Bottom of the lowest band, from local energies, in a monoclinic lattice with space group P2₁/m

A particle in the infinite continuum has H = −∇² + V, where

V = 0.8 C₁ − 0.5 C₂ − 0.5 C₃
C₁ = cos x
C₂ = sin x sin y
C₃ = cos z

The coordinates are the phases bᵢ·r of the cell's reciprocal basis, so ∇² = ∂x² + 0.5∂x∂z + 0.75∂y² + 2∂z², with energies in units of ħ²b₁²/2m. Reciprocal vectors G = (h, j, l) have integer entries, and |G|² = h² + 0.5hl + 0.75j² + 2l². Bound the least energy E₀, which is measured from V's mean.

Bounds are rounded outwards (lower ones down, upper ones up). Percentages come from the printed numbers.

Term by term V ≥ −(0.8×1 + 0.5×1 + 0.5×1) = −1.8, and subdividing the cell proves V ≥ v = −1.45. To improve on E₀ ≥ −1.45, write H = (∇ + ∇S)†·(∇ + ∇S) + ε, with S real and periodic. Here ε = V + ∇²S − |∇S|² is the local energy of exp(−S). The first term is nonnegative and annihilates exp(−S), so min ε ≤ E₀ ≤ max ε (Barta).

Build S from C₁, C₂ and C₃. Each symmetrized wave C below has −∇²C = tC, so its coefficient in ∇Cᵢ·∇Cⱼ is that in CᵢCⱼ times (tᵢ + tⱼ − t)/2.

wave | t | size at most
C₁ | 1 | 1
C₂ | 1.75 | 1
C₃ | 2 | 1
C₄ = cos(x − z) | 2.5 | 1
C₅ = cos 2y | 3 | 1
C₆ = sin(x − z) sin y | 3.25 | 1
C₇ = cos(x + z) | 3.5 | 1
C₈ = cos 2x | 4 | 1
C₉ = sin(x + z) sin y | 4.25 | 1
C₁₀ = sin 2x sin y | 4.75 | 1
C₁₁ = cos 2x cos 2y | 7 | 1
C₁₂ = cos 2z | 8 | 1

C₁² = 1/2 + (1/2) C₈, so |∇C₁|² = 1/2 − (1/2) C₈
C₁C₂ = (1/2) C₁₀, so ∇C₁·∇C₂ = −(1/2) C₁₀
C₁C₃ = (1/2) C₄ + (1/2) C₇, so ∇C₁·∇C₃ = (1/8) C₄ − (1/8) C₇
C₂² = 1/4 − (1/4) C₅ − (1/4) C₈ + (1/4) C₁₁, so |∇C₂|² = 7/16 − (1/16) C₅ + (1/16) C₈ − (7/16) C₁₁
C₂C₃ = (1/2) C₆ + (1/2) C₉, so ∇C₂·∇C₃ = (1/8) C₆ − (1/8) C₉
C₃² = 1/2 + (1/2) C₁₂, so |∇C₃|² = 1 − C₁₂

For S = s₁C₁ + s₂C₂ + s₃C₃, ε has mean −0.5 s₁² − 0.4375 s₂² − s₃², and its terms include C₁ times 0.8 − s₁, C₂ times −0.5 − 1.75 s₂ and C₃ times −0.5 − 2 s₃.

The coefficients 0.8, −2/7 and −0.25 would make ∇²S cancel V. Tuned for a term-by-term estimate, S = 0.3 C₁ − 0.28 C₂ − 0.25 C₃ gives
ε = −0.1418 + 0.5 C₁ − 0.01 C₂ + 0.01875 C₄ + 0.0049 C₅ − 0.0175 C₆ − 0.01875 C₇ + 0.0401 C₈ + 0.0175 C₉ − 0.084 C₁₀ + 0.0343 C₁₁ + 0.0625 C₁₂.
The waves add up to at most 0.8083 in size, so E₀ ≥ −0.951.

Tuned for the true minimum, S = 0.48 C₁ − 0.21 C₂ − 0.2 C₃ gives
ε = −0.17449375 + 0.32 C₁ − 0.1325 C₂ − 0.1 C₃ + 0.024 C₄ + 0.00275625 C₅ − 0.0105 C₆ − 0.024 C₇ + 0.11244375 C₈ + 0.0105 C₉ − 0.1008 C₁₀ + 0.01929375 C₁₁ + 0.04 C₁₂.
At (π/2, π/2, 3π/2), ε ≈ −0.491, and subdivision proves −0.536 ≤ ε ≤ 0.45 everywhere.

Since min ε is concave in S, it can be maximized numerically, and then proved by subdivision. The listed waves join S in order of their terms' sizes in the last ε above. The shortfall is measured from the upper end of −0.34960 ≤ E₀ ≤ −0.34959, which Ritz's method and a Schur complement give in 621 fully symmetric functions (the ground state is positive, so it has that symmetry).

waves in S | rounded coefficients of C₁, C₂, C₃ | E₀ ≥ | relative shortfall | time
C₁, C₂ and C₃ | 0.47, −0.20, −0.21 | −0.530 | 52% | 67 ms
+ C₈, C₁₀ | 0.60, −0.24, −0.21 | −0.470 | 34% | 0.1 s
+ C₄, C₇, C₁₂ | 0.60, −0.25, −0.24 | −0.410 | 17% | 0.2 s
+ C₅, C₆, C₉, C₁₁ | 0.61, −0.25, −0.24 | −0.388 | 11% | 0.8 s
+ 12 more from the previous row's ε | 0.67, −0.26, −0.24 | −0.362 | 3.5% | 1.3 s
+ 24 more from the previous row's ε | 0.70, −0.27, −0.24 | −0.3525 | 0.83% | 1.3 s

The dual of the first row minimizes the energy over densities subject only to the uncertainty relation ⟨−∇²⟩ ≥ (1/4) ⟨C₁⟩²/⟨1/2 − (1/2) C₈⟩ and those for other mixtures of C₁, C₂ and C₃. These means are uncertified:

mean of | relaxed density | ground state
C₁ | −0.61 | −0.54
C₂ | 0.19 | 0.11
C₃ | 0.43 | 0.24
−∇² | 0.26 | 0.26

Second-order perturbation theory gives −0.8²×(1/2)/1 − 0.5²×(1/4)/1.75 − 0.5²×(1/2)/2 ≈ −0.4182, which is provably too low, by about 20% of |E₀|.